The mixture A₆B₄ in a two-dimensional trap, with Gaussian forces

Six bosons A of mass 2 and four bosons B of mass 1 move in ℝ², each with p²/2m + ½mx² (ħ = ω = 1). A pair at distance r has V = 0.2 exp(−r²/2.25) for AA, V = 0.2 exp(−r²/2.25) for AB and V = 0.2 exp(−r²/2.25) for BB. E is the ground-state energy.

Bounds, including those on the pairs' levels, are rounded outwards (lower ones down, upper ones up). The gap and percentages come from the printed numbers.

The total mass is 12 + 4 = 16. Post's identity makes H − 1 a sum of pair terms ½wp² + ½kr² + V, with k = mm′/16 and w = (m + m′)²/(16mm′). Bazley's projection certifies their levels.
pair | number | k | w | √(wk) | first order | level ≥
AA | 15 | 1/4 | 1/4 | 0.2500 | 0.2500 + 0.1385 | 0.3842
AB | 24 | 1/8 | 9/32 | 0.1875 | 0.1875 + 0.1200 | 0.3001
BB | 6 | 1/16 | 1/4 | 0.1250 | 0.1250 + 0.1059 | 0.2185
So E ≥ 1 + 15 × 0.3842 + 24 × 0.3001 + 6 × 0.2185 = 15.2764.

The internal kinetic energy of A₆ and B₄ can be reshared, since any normalized mix of pᵢ − P/N, pⱼ − P′/N′ and two species' relative momentum is conjugate to r, with P and P′ their total momenta. A share s from N bosons of total mass M gives like pairs w = 4s/M, and n unlike pairs √w = Σ√(s(N − 1)²/Mn) + √((M + M′)²/16MM′n). A gives 0.78 (was 3/4) to AA and 0.22 (was 1/4) to AB; B gives 0.8 (was 3/4) to AB and 0.2 (was 1/4) to BB (0.25 s to optimize).
pair | w, rounded down | √(wk) | first order | level ≥
AA | 0.78 × 1/3 ≥ 0.26000 | 0.2550 | 0.2550 + 0.1376 | 0.3884
AB | [√(0.22 × 25/288) + √(0.8 × 3/32) + √(1/72)]² ≥ 0.28079 | 0.1873 | 0.1873 + 0.1200 | 0.3000
BB | 0.2 × 1 ≥ 0.20000 | 0.1118 | 0.1118 + 0.1114 | 0.2095
Now E ≥ 1 + 15 × 0.3884 + 24 × 0.3000 + 6 × 0.2095 = 15.2830.

From above take exp(−½Σar²), with a = 0.21 for AA, 0.096 for AB and 0.041 for BB. A pair has ⟨r²⟩ = R and ⟨exp(−r²/2.25)⟩ = (1 + R/2.25)^(−1), where R is its resistance in a network of conductances a. Modes within A have stiffness 6 × 0.21 + 4 × 0.096 = 1.644 and within B have stiffness 6 × 0.096 + 4 × 0.041 = 0.74. Energies are rounded up.
pair | R | (1/2)a(1/m + 1/m′) | (1/2)kR | ⟨V⟩ | all such pairs
AA | 2/1.644 ≈ 1.2165 | 0.10500 | 0.15207 | 0.12982 | 5.80335
AB | (5/6)/1.644 + (3/4)/0.74 + 1/2.304 ≈ 1.95444 | 0.07200 | 0.12216 | 0.10703 | 7.22856
BB | 2/0.74 ≈ 2.7027 | 0.04100 | 0.08446 | 0.09086 | 1.29792
With the centre of mass, E ≤ 15.3299.

So 15.2830 ≤ E ≤ 15.3299. The gap 0.0469 is 0.93% of the trial state's Σ|⟨V⟩| = 5.06, and resharing closed 12% of Post's. Gaussians of the unrounded widths overshoot the reshared levels by totals of 0.0052 for AA, 0.0246 for AB and 0.0169 for BB, leaving 0.0002 for the trial state's extra kinetic energy and rounding.

Changing only AB gives:
V for AB | A's share to AB | Post | reshared | upper
−0.2 exp(−r²/2.25) | 0.434 | 9.547 | 9.738 | 9.785
0.1 exp(−r²/2.25) | 0.27 | 13.970 | 13.986 | 14.019
0.4 exp(−r²/2.25) | 0.15 | 17.570 | 17.605 | 17.789